Cutting a C₁₂H₁₂ hydrocarbon with one pentagon into fragments: lower bounds in the extended Hubbard model

The molecule is C₁₂H₁₂, with the SMILES C=CC1=CC=CC1=C(C=C)C=C. Its 12 carbons, numbered in that order, have one π orbital each, and the 12 bonds are 1–2–…–10, 11–12, 3–7 and 8–11. The Hamiltonian is H = −t Σ hᵢⱼ + U Σ nᵢ↑nᵢ↓ + V Σ (nᵢ − 1)(nⱼ − 1), where hᵢⱼ = Σσ (c†ᵢσ cⱼσ + h.c.) hops along a bond. Here t = 1, U = 3 and V = 1 on the bonds, so energies are in units of t.

We bound E₀, the lowest energy of this finite lattice model with 12 π electrons, using interacting pieces of at most six atoms.

Bounds are rounded outwards (lower ones down, upper ones up). Gaps and percentages come from the printed numbers.

From above, the best determinant found, which breaks spin symmetry with |n↑ − n↓| up to 0.57, gives −8.624 and a Lanczos vector of spin 0 over 853,776 determinants gives E₀ ≤ −9.685, with a hopping energy of −13.8. For a lower bound, put xᵢ = nᵢ − 1 and qᵢ = xᵢ²/2. Since Σxᵢ = 0, the on-site terms equal 3Σqᵢ, and any multiple μΣxᵢ can be subtracted. If H is cut into pieces, E₀ is at least the sum of their lowest eigenvalues, each taken over all electron numbers N and spins S (Anderson's bound).

Start with the stars (an atom and its neighbours). A piece that lies inside a larger one is dropped. Each term is shared equally among those of the nine pieces that contain it. Here μ = 0. Like pieces share a row.

piece | how many | N, S | energy ≥
−h₁₂ − (1/2)h₂₃ + 3q₁ + (3/2)q₂ + (3/4)q₃ + x₁x₂ + (1/2)x₂x₃ | 3 | 3, 1/2 | −1.650
−(1/2)(h₂₃ + h₃₄ + h₃₇) + (3/2)q₂ + (3/4)(q₃ + q₇) + q₄ + (1/2)(x₂x₃ + x₃x₄ + x₃x₇) | 1 | 4, 1 | −1.417
−(1/2)(h₃₄ + h₄₅) + (3/4)q₃ + q₄ + q₅ + (1/2)(x₃x₄ + x₄x₅) | 2 | 3, 1/2 | −1.136
−(1/2)(h₃₇ + h₆₇ + h₇₈) + (3/4)(q₃ + q₇ + q₈) + q₆ + (1/2)(x₃x₇ + x₆x₇ + x₇x₈) | 1 | 4, 1 | −1.488
−(1/2)(h₄₅ + h₅₆) + q₄ + q₅ + q₆ + (1/2)(x₄x₅ + x₅x₆) | 1 | 3, 1/2 | −1.101
−(1/2)(h₇₈ + h₈₉ + h₈,₁₁) + (3/4)(q₇ + q₈) + (3/2)(q₉ + q₁₁) + (1/2)(x₇x₈ + x₈x₉ + x₈x₁₁) | 1 | 4, 1 | −1.371

So E₀ ≥ −3×1.650 − 1.417 − 2×1.136 − 1.488 − 1.101 − 1.371 = −12.599. The pieces' ground states disagree: ⟨h₆₇⟩ is 1.06 in {3, 6, 7, 8} but 1.44 in {5, 6, 7} (the symmetry-averaged trial state has 0.81), and ⟨q₃⟩ is 0.057 in {1, 2, 3} but 0.233 in {2, 3, 4, 7} (the trial state has 0.188). Moving a little of a term to the piece where it contributes the higher energy raises the sum.

The next table tunes the shares, then adds a free-electron piece that spans the whole graph (its minimum is −Σ|one-electron levels|), and then lets overlapping pieces trade terms Sᵢ·Sⱼ, xᵢxⱼ and longer hops that cancel in the sum. Each entry has its own tuned μ. A linking piece is a bond that those rings miss, with its neighbours if that makes at most six.

pieces | how many | atoms in each | equal | tuned | free piece | trades | gap/hopping energy | seconds
bonds | 12 | 2 | −21.34 | −21.19 | −13.63 | −13.63 | 29% | 1.2
stars | 9 | 3–4 | −12.60 | −11.19 | −11.06 | −10.97 | 9.3% | 2.5
connected triples | 15 | 3 | −14.15 | −12.39 | −11.57 | −11.43 | 13% | 2.6
pentagons with linking pieces | 5 | 5–6 | −11.84 | −10.43 | −10.43 | −10.26 | 4.2% | 10
connected sets of four | 23 | 4 | −14.56 | −11.14 | −11.00 | −10.61 | 6.7% | 10
bonds with all their neighbours | 9 | 4–6 | −13.13 | −10.94 | −10.80 | −10.26 | 4.2% | 19

For the bonds with all their neighbours, the three steps remove 64%, 4% and 16% of the equal shares' gap.

Here is a whole certificate on the pentagons with linking pieces, with the shares from the column “tuned” rounded. Here μ = −0.18. Copies are images under the symmetry (9↔11, 10↔12). A piece's slack is its mean in the symmetry-averaged trial state less its bound.

piece | copies | N, S | energy ≥ | slack
−(h₁₂ + h₂₃) − 0.32h₃₄ − 0.21h₃₇ + 3(q₁ + q₂) + 2.23q₃ + 0.19q₄ + 0.14q₇ + 0.18(x₁ + x₂) − 0.11x₃ − 0.03x₄ − 0.01x₇ + x₁x₂ + x₂x₃ + 0.43x₃x₄ + 0.51x₃x₇ | 1 | 5, 1/2 | −2.238 | 0.160
−0.68h₃₄ − 0.49h₃₇ − (h₄₅ + h₅₆) − 0.61h₆₇ + 0.62q₃ + 2.81q₄ + 3q₅ + 2.71q₆ + 0.16q₇ + 0.3x₃ + 0.21(x₄ + x₆ + x₇) + 0.18x₅ + 0.57x₃x₄ − 0.04x₃x₇ + x₄x₅ + x₅x₆ + 0.45x₆x₇ | 1 | 6, 0 | −3.133 | 0.168
−0.3h₃₇ − 0.39h₆₇ − 0.64h₇₈ − 0.1(h₈₉ + h₈,₁₁) + 0.15q₃ + 0.29q₆ + 2.52q₇ + 0.8q₈ + 0.01(q₉ + q₁₁) − 0.01x₃ − 0.03x₆ − 0.06x₇ + 0.04x₈ + 0.53x₃x₇ + 0.55x₆x₇ + 0.48x₇x₈ + 0.04(x₈x₉ + x₈x₁₁) | 1 | 6, 0 | −1.250 | 0.239
−0.18h₇₈ − 0.76h₈₉ − 0.14h₈,₁₁ − h₉,₁₀ + 0.09q₇ + 1.1q₈ + 2.92q₉ + 3q₁₀ + 0.07q₁₁ + 0.02x₇ + 0.07x₈ + 0.17x₉ + 0.18x₁₀ + 0.01x₁₁ + 0.26x₇x₈ + 0.73x₈x₉ + 0.23x₈x₁₁ + x₉x₁₀ | 2 | 4, 0 | −1.908 | 0.092

So E₀ ≥ −2.238 − 3.133 − 1.250 − 2×1.908 = −10.437. The slacks of all copies add up to 0.751, which is this certificate's gap up to rounding, and 32% of that lies in the piece on {3, 6, 7, 8, 9, 11}. The best entry in the table of all the cuts gives −10.26 ≤ E₀ ≤ −9.685.